Barta's rule for spinless fermions on a graph of six sites and twelve bonds

The bonds ⟨ij⟩ are 1–2, 1–3, 1–4, 2–3, 2–4, 2–5, 2–6, 3–4, 3–5, 3–6, 4–5, 4–6. N fermions have H = Σ [V nᵢnⱼ − t(cᵢ†cⱼ + cⱼ†cᵢ)]. Does Barta's rule, that E₀ ≥ min Hψ/ψ for positive ψ, apply to the lowest level E₀ of the sector named? Enclose that level.
  (a) N = 4; t = 1; V = 4 on 2–3, 2–4, 3–4 and 3 elsewhere; odd under the site swap (1 5)(2 3) and odd under the site swap (1 5)
  (b) N = 4; t = −1; V = 4; even under the site swap (1 5)(2 3) and odd under the site swap (1 5)
  (c) N = 4; t = 1; V = 4; odd under the site swap (1 5)(2 3) and odd under the site swap (1 5)
  (d) N = 4; t = 1; V = 2 on 2–3, 2–4, 3–4 and 1 elsewhere; odd under the site swap (1 5)(2 3) and odd under the site swap (1 5)

Bounds are rounded outwards (lower ones down, upper ones up). Percentages come from the rounded numbers as printed.

(a) Label each site by its occupation, and order the creation operators by site. A symmetry relabels them, and reordering gives a sign. The amplitudes (with their weights) are ψ₁ on 110110 (2), ψ₂ on 110101 (4), ψ₃ on 110011 (2), ψ₄ on 100111 (1). Configurations unrelated to these vanish in this sector. The weight w counts the configurations that share an amplitude, up to a sign. H is symmetric for the squared norm Σ wψ², and ⟨H⟩ = Σ wψ(Hψ)/Σ wψ². Now
  (Hψ)₁ = 15ψ₁ + ψ₃ − ψ₄
  (Hψ)₂ = 15ψ₂ − ψ₃ + ψ₄
  (Hψ)₃ = ψ₁ − 2ψ₂ + 8ψ₃ − ψ₄
  (Hψ)₄ = −2ψ₁ + 4ψ₂ − 2ψ₃ + 9ψ₄
The rule needs every off-diagonal element of H to be negative or zero. Around ψ₃ → ψ₁ → ψ₄ → ψ₃ the elements are 1, −1, −2. An odd number are positive, and changing the signs of amplitudes keeps the elements' product. So they cannot all be made negative, and the rule does not apply.

For an upper bound, ψ = (0, 0, 1, 1) has Hψ = (0, 0, 7, 7) and ⟨H⟩ = (14 + 7)/(2 + 1) = 7.

Making every off-diagonal element negative can only lower E₀, as replacing ψ by |ψ| shows, and then the rule holds. That matrix maps (1, 1, 4, 5) to (6, 6, 24, 31), so E₀ ≥ 6. Completing squares keeps the signs:
  ⟨ψ|H − 7|ψ⟩ = (1/4)(8ψ₁ + ψ₃ − ψ₄)² + (1/28)(−16ψ₂ + 7ψ₃ − 7ψ₄)² + (160/7)ψ₂² ≥ 0,
so E₀ ≥ 7. The bounds meet, so E₀ = 7.

(b) The amplitudes (with their weights) are ψ₁ on 111100 (2), ψ₂ on 111010 (1), ψ₃ on 111001 (2), ψ₄ on 110110 (2), ψ₅ on 110101 (4), ψ₆ on 110011 (2). Now
  (Hψ)₁ = 24ψ₁ + ψ₂ + ψ₃ − 2ψ₄ − 2ψ₅
  (Hψ)₂ = 2ψ₁ + 20ψ₂ + 2ψ₄ − 2ψ₆
  (Hψ)₃ = ψ₁ + 20ψ₃ + 2ψ₅ + 2ψ₆
  (Hψ)₄ = −2ψ₁ + ψ₂ + 19ψ₄ − ψ₆
  (Hψ)₅ = −ψ₁ + ψ₃ + 19ψ₅ + ψ₆
  (Hψ)₆ = −ψ₂ + 2ψ₃ − ψ₄ + 2ψ₅ + 11ψ₆
Around ψ₄ → ψ₂ → ψ₆ → ψ₄ the elements are 1, −2, −1, so again the rule does not apply.

For an upper bound, ψ = (0, 2, −2, 1, −1, 11) has Hψ = (0, 20, −20, 10, −10, 112) and ⟨H⟩ = (40 + 80 + 20 + 40 + 2464)/(4 + 8 + 2 + 4 + 242) = 661/65 ≤ 10.1693. Yet (1, 3, 3, 1, 3, 1) goes to (22, 62, 69, 19, 60, 19), from which the rule would give the false E₀ ≥ 19.

With its off-diagonal elements made negative, H maps (1, 3, 3, 2, 2, 12) to (10, 30, 31, 21, 22, 117), so E₀ ≥ 39/4 = 9.75. Better,
  ⟨ψ|H − 10|ψ⟩ = (2/5)(ψ₁ + 5ψ₂ + ψ₄ − ψ₆)² + (1/110)(−11ψ₁ + 44ψ₄ − 4ψ₆)² + (1/11)(11ψ₃ + 11ψ₅ + 4ψ₆)² + (1/9)(2ψ₁ + 9ψ₃ − 7ψ₅)² + (11/36)(−ψ₁ + 8ψ₅)² + (103/4)ψ₁² ≥ 0,
so E₀ ≥ 10.

Hence 10 ≤ E₀ ≤ 10.1693, a gap of 9.2% of the trial energy's depth below the best unsymmetrized configuration (at 12). Numerically (uncertified) E₀ ≈ 10.1690, so the lower bound has over 99% of the slack.

(c) The amplitudes (with their weights) are ψ₁ on 110110 (2), ψ₂ on 110101 (4), ψ₃ on 110011 (2), ψ₄ on 100111 (1). Now
  (Hψ)₁ = 19ψ₁ + ψ₃ − ψ₄
  (Hψ)₂ = 19ψ₂ − ψ₃ + ψ₄
  (Hψ)₃ = ψ₁ − 2ψ₂ + 11ψ₃ − ψ₄
  (Hψ)₄ = −2ψ₁ + 4ψ₂ − 2ψ₃ + 12ψ₄
Around ψ₃ → ψ₁ → ψ₄ → ψ₃ the elements are 1, −1, −2, so again the rule does not apply.

For an upper bound, ψ = (0, 0, 1, 1) has Hψ = (0, 0, 10, 10) and ⟨H⟩ = (20 + 10)/(2 + 1) = 10.

With its off-diagonal elements made negative, H maps (1, 1, 4, 5) to (10, 10, 36, 46), so E₀ ≥ 9. Better,
  ⟨ψ|H − 10|ψ⟩ = (2/9)(9ψ₁ + ψ₃ − ψ₄)² + (1/9)(−9ψ₂ + 4ψ₃ − 4ψ₄)² + 27ψ₂² ≥ 0,
so E₀ ≥ 10. The bounds meet, so E₀ = 10.

(d) Now
  (Hψ)₁ = 5ψ₁ + ψ₃ − ψ₄
  (Hψ)₂ = 5ψ₂ − ψ₃ + ψ₄
  (Hψ)₃ = ψ₁ − 2ψ₂ + 2ψ₃ − ψ₄
  (Hψ)₄ = −2ψ₁ + 4ψ₂ − 2ψ₃ + 3ψ₄
Around ψ₃ → ψ₁ → ψ₄ → ψ₃ the elements are 1, −1, −2, so again the rule does not apply.

For an upper bound, ψ = (0, 0, 1, 1) has Hψ = (0, 0, 1, 1) and ⟨H⟩ = (2 + 1)/(2 + 1) = 1.

With its off-diagonal elements made negative, H maps (3, 3, 7, 9) to (−1, −1, −4, −5), so E₀ ≥ −4/7 ≥ −0.5715. Better,
  ⟨ψ|H − 1|ψ⟩ = (1/2)(4ψ₁ + ψ₃ − ψ₄)² + (1/6)(−8ψ₂ + 3ψ₃ − 3ψ₄)² + (16/3)ψ₂² ≥ 0,
so E₀ ≥ 1. The bounds meet, so E₀ = 1.